Seven spin-polarized electrons on Haldane's sphere at 2l = 13 with Coulomb repulsion

N = 7 spin-polarized electrons share the 14 orbitals of one Landau level on a sphere, a finite shell with l = 13/2. That is one flux quantum above the value 2l = 2 N − 2 of the composite-fermion liquid ν = 1/2 state. With n_m the number of pairs of angular momentum 2l − m (m odd), and Haldane's pseudopotentials V_m as coefficients,
H = 0.4835 n₁ + 0.3144 n₃ + 0.2585 n₅ + 0.2306 n₇ + 0.2151 n₉ + 0.2067 n₁₁ + 0.2034 n₁₃.
These are the rounded values for 1/r (in units of e²/εℓ) in the n = 0 Landau level, with r the chord in magnetic lengths ℓ and radius √(13/2). There is no neutralizing background. Bound the ground-state energy E.

Bounds are rounded outwards (lower ones down, upper ones up), and the certificate's constant down. Gaps come from the printed numbers, and the shares of the excess are rounded to sum to 100%.

The 7 numbers n_m ≥ 0 sum to 21. Spread evenly over the pair states they give 6.751, the mean energy of all 3,432 states. The occupations 01111000001110 of the L_z orbitals give E ≤ 6.381. An unrestricted determinant (0.1 s) gives E ≤ 6.340. The best vector in 169 occupation states (20 ms) gives E ≤ 6.184. Gaps to the best upper bound are given as shares of the 0.567 gained below that mean.

Minimizing ⟨H⟩ over mean n_m, under conditions that every state obeys, bounds E from below. The rank-k density multipole has the square G_k = 7 + 2 Σ R_k(m) n_m ≥ 0, where the 6j symbol in R_k(m) = 14(−1)^m{13/2 13/2 13−m; 13/2 13/2 k} makes it a polynomial in x = (13 − m)(14 − m)/97.5 − 1: R₁ = x, R₂ = (195 x² + 2 x − 65)/128.
With G₁ alone, the minimum 5.714 has n₃ ≈ 5.11 and n₅ ≈ 15.89, where R₁ ≈ 0.128, −0.262 and G₁ = 0. Dually, with rounded multipliers, every V_m ≥ 0.2960 + 0.1434 R₁, and Σ R_k n_m ≥ −3.5, so E ≥ 21·0.2960 − 3.5·0.1434 ≥ 5.714.
With G₁ and G₂ alone, the minimum 5.931 has n₃ ≈ 13.23, n₅ ≈ 3.49 and n₁₃ ≈ 4.28, where R₂ ≈ −0.481, −0.408, 1.000 and G₁ = G₂ = 0. Dually, again with rounded multipliers, every V_m ≥ 0.3142 + 0.1509 R₁ + 0.0400 R₂, so E ≥ 21·0.3142 − 3.5·0.1909 ≥ 5.930.
With G₁, …, G₃ alone, the minimum 5.982 has n₁ ≈ 0.388, n₃ ≈ 13.71, n₉ ≈ 6.83 and n₁₁ = 1/16, where R₃ ≈ −0.356, −0.221, −0.043, −0.650 and G₁ = G₂ = G₃ = 0.
With G₁, …, G₈ alone, the minimum 5.992 has n₁ ≈ 0.561, n₃ ≈ 12.89, n₅ ≈ 1.23, n₉ ≈ 5.43, n₁₁ ≈ 0.722 and n₁₃ ≈ 0.173, where R₈ ≈ −0.041, −0.349, 0.105, 0.188, −0.408, 1.000 and G₁ = G₂ = G₃ = G₇ = G₈ = 0.
Each row gives the bound, and the multipole that its minimum violates most, both from unrounded n_m.
conditions | E ≥ | gap | worst multipole | time
G_k, k ≤ 1 | 5.714 | 83% | G₂ = −11 | <1 ms
G_k, k ≤ 2 | 5.931 | 45% | G₉ = −8.9 | <1 ms
G_k, k ≤ 3 | 5.982 | 36% | G₉ = −3.6 | <1 ms
G_k, k ≤ 4 | 5.982 | 36% | G₉ = −3.6 | <1 ms
G_k, k ≤ 5 | 5.982 | 36% | G₉ = −3.6 | <1 ms
G_k, k ≤ 6 | 5.982 | 36% | G₉ = −3.6 | <1 ms
G_k, k ≤ 8 | 5.992 | 34% | G₉ = −2.7 | 1 ms
G_k, k ≤ 10 | 6.008 | 31% | all ≥ 0 | 2 ms
Onsager's choice, subtracting the potential's own multipole expansion, gives 5.016 (gap 206%).

A rounded certificate for the full linear program subtracts
0.1141 G₁ + 0.0521 G₂ + 0.0125 G₃ + 0.0031 G₇ + 0.0093 G₈ + 0.006 G₉
from H, leaving the constant −1.37970 and pair energies ≥ 0.35174. So E ≥ 21·0.35174 − 1.37970 ≥ 6.006. The best trial state's excess of 0.178 over that sits, by unrounded values, in G₂ (40%), G₃ (26%), G₁ (12%), G₈ (9%), G₉ (8%) and G₇ (4%), with the other 1% in smaller terms. The unrounded certificate, which isn't printed, proves the stronger 6.008.

For cubic O, O†O + OO† has no three-body part, so it constrains the n_m too. Its positivity for O = a†a†a† (T1: 15 blocks up to 2×2, 20 ms) gives 6.125 (gap 10%). Adding O = a†a†a (T2: 19 blocks up to 7×7, 50 ms) gives 6.141 (gap 7.6%). In all, 6.141 ≤ E ≤ 6.184, with the lower bound from the run with T2, whose own certificate isn't printed.

The mean n_m at each optimum, and the structure factor from all the unrounded n_m (uncertified):
m | x | spread evenly | linear program | + T1, T2 | best trial
1 | 0.60 | 5.77 | 0.84 | 2.18 | 2.53
3 | 0.13 | 4.85 | 11.63 | 8.82 | 8.03
5 | −0.26 | 3.92 | 2.77 | 3.37 | 3.81
7 | −0.57 | 3.00 | 0.93 | 2.16 | 2.55
9 | −0.79 | 2.08 | 2.32 | 2.69 | 2.33
11 | −0.94 | 1.15 | 1.81 | 1.57 | 1.47
13 | −1.00 | 0.23 | 0.69 | 0.21 | 0.29
G_k/7 for k = 1, …, 12, linear program: 0, 0, 0, 2.15, 1.70, 0.71, 0, 0, 0, 0.61, 0.74, 0.80.
+ T1, T2: 0.00, 0.18, 0.42, 1.43, 1.43, 0.58, 0.33, 0.17, 0.29, 0.52, 0.71, 0.52.
Best trial: 0.03, 0.19, 0.53, 1.33, 1.21, 0.66, 0.36, 0.26, 0.33, 0.49, 0.60, 0.55.

Adding ⟨H⟩ ≤ 6.184 and extremizing each quantity proves that every ground state has 2.17 ≤ ⟨n₁⟩ ≤ 2.76, 7.27 ≤ ⟨n₃⟩ ≤ 8.83, 5.91 ≤ ⟨G₄⟩ ≤ 12.29 and G₁ ≤ 0.545. As L(L + 1) = 48.75 G₁, its angular momentum is L ≤ 9/2, out of a possible 49/2.